Weighted clusters for the spin-3/2 Heisenberg model on the octahedral lattice

Spins 3/2 sit on the infinite octahedral lattice (corner-sharing octahedra, as the anions of a cubic perovskite). Its 3D cell has three sites (A1 to A3), and A2(−1,0,0) is A2 shifted by (−1,0,0) cells. Each cell's twelve bonds are equivalent, with J = 1: A1–A2, A1–A2(−1,0,0), A1–A2(0,0,1), A1–A2(−1,0,1), A1–A3, A1–A3(−1,0,0), A1–A3(0,1,0), A1–A3(−1,1,0), A2–A3, A2–A3(0,1,0), A2–A3(0,0,−1), A2–A3(0,1,−1).
H = Σ J Sᵢ·Sⱼ counts each bond once, with ħ = 1. Bound the ground-state energy per site, e.

Bounds are rounded outwards (lower ones down, upper ones up), and a tiny safety margin can shift even round values. Gaps and percentages come from the printed numbers.

Let c be the mean of ⟨S·S⟩ over the bonds. Then e = 4c. Adding angular momenta shows 8c ≥ −27/2 on a square pyramid (A1, A2, A2(0,0,1), A3, A3(0,1,0)). Multiplying by 0.5 gives e ≥ −6.7500.

Any state bounds e from above. These repeat a unit along the given cell vectors, perhaps with commuting or disjoint gates on top, so that interval arithmetic can evaluate them on the infinite lattice.
optimized unit | repeated by | e ≤
three unentangled spins | (1,0,0) (0,1,0) (0,0,1) | −4.5 + 10⁻⁶
three spins with 12 commuting gates exp(−iθSᶻSᶻ), one a bond, in local axes | (1,0,0) (0,1,0) (0,0,1) | −4.8867
one 6-site cluster | (1,1,0) (1,0,1) (0,1,1) | −4.7168
two 6-site clusters joined by six 2-site gates | (1,1,−2) (1,0,1) (0,1,1) | −4.7810

For Anderson's cluster bound, spread one cell's total coupling, 12 for c, over the matching terms in a cluster, to make an operator W. Averaged over its symmetry copies, ⟨W⟩ = 3e in the ground state, so e ≥ λ/3 for its lowest eigenvalue λ. The weights can be tuned, and other terms added with weights that cancel over equivalent places, since neither changes that average. These are five of 24 clusters tried with tuned weights, each the best trade-off of bound and simplicity in its size range, except II, picked as a weaker contrast:
I, a bond with two of its twelve neighbours: A1, A2, A3, A3(0,1,0)
II, a square: A1, A2, A1(0,0,−1), A2(−1,0,0)
III, A1 with four of its eight neighbours: A1, A2(−1,0,0), A3(−1,0,0), A3(−1,1,0), A2(−1,0,1)
IV, a square with two of its 18 neighbours: A1, A2, A1(1,0,0), A2(0,0,1), A3, A3(0,1,0)
V, A1 with seven of its eight neighbours: A1, A2(−1,0,0), A3(−1,0,0), A3(−1,1,0), A2(−1,0,1), A2, A3, A3(0,1,0)

The table has certified lower bounds on e, with the number of free weights in brackets. The gap is from a row's best bound to the best trial state's energy, relative to that energy's magnitude, 4.8867.
cluster | sites | bonds | equal weights | tuned weights | added pair terms | added four-site terms | gap | seconds
I | 4 | 5 | −7.8001 | −6.3334 (1) | −6.1978 (2) | none free | 27% | 0.2
II | 4 | 4 | −12.0001 | none free | none free | none free | 146% | <0.1
III | 5 | 8 | −6.7501 | −6.0001 (1) | −6.0001 (2) | none free | 23% | 0.2
IV | 6 | 12 | −6.0001 | none free | none free | none free | 23% | 0.1
V | 8 | 13 | −6.8462 | −5.6086 (7) | −5.5468 (26) | not run | 14% | 28
On V, tuned weights close 63% of the gap from −6.8462 and added pair terms 3.2%.

Number the sites of V from 1 to 8. Each row's terms share its weight evenly.
for | terms | equal weight | mean in a ground state of that W | tuned weight
c | 1–2 | 12/13 | −0.525 | 1.36
c | 1–3, 1–4 | 24/13 | −0.525 | 2.72
c | 1–5 | 12/13 | −0.525 | 1.36
c | 1–6 | 12/13 | 1.890 | 1.57
c | 1–7, 1–8 | 24/13 | −2.520 | 1.8
c | 2–3, 2–4 | 24/13 | −2.750 | 1.03
c | 3–5, 4–5 | 24/13 | −2.750 | 1.03
c | 6–7, 6–8 | 24/13 | −3.000 | 1.13
Equal weights let c be −3.000 on 6–7 but 1.890 on the equivalent 1–6. Tuning gives these two terms the weights 0.57 and 1.6, and both means become −1.402 in a mixture of the tuned W's lowest states. For total Sᶻ = 3, 4, 5, 6, 7, W's lowest levels are −16.8311, −16.8311, −16.8311, −16.8118, −16.2854, and no other sector goes below the least of them. With these rounded weights, interval Cholesky factorization proves W ≥ −16.8312, so e ≥ −5.6104. The table's −5.6086 comes from a separate certificate, with the weights tuned to seven decimals.

That optimum still tells apart operators that the lattice makes equivalent. Added terms equalize the set below, the best of up to four tried, using seven of the 19 further free weights.
added terms | mean beforehand | weight
(S·S)² on 1–2 | 5.012 | 0.04
(S·S)² on 1–3, 1–4 | 5.012 | 0.088
(S·S)² on 1–5 | 5.012 | 0.046
(S·S)² on 1–6 | 4.700 | −0.158
(S·S)² on 1–7, 1–8 | 5.265 | 0.306
(S·S)² on 2–3, 2–4 | 4.671 | −0.081
(S·S)² on 3–5, 4–5 | 4.671 | −0.081
(S·S)² on 6–7, 6–8 | 4.177 | −0.16
The eight earlier weights are now 1.316, 2.639, 1.316, 1.458, 2.568, 0.794, 0.784, 1.125. With this rounding, W ≥ −16.6472, so e ≥ −5.5491, a gain of 0.0613. The table's −5.5468 comes from a separate certificate, with all 26 free weights tuned to seven decimals.

The best lower bound is the table's entry for V with added pair terms, whose certificate isn't printed. So −5.5468 ≤ e ≤ −4.8867, which is 0.3867 to 1.0468 below the unentangled state's −4.5.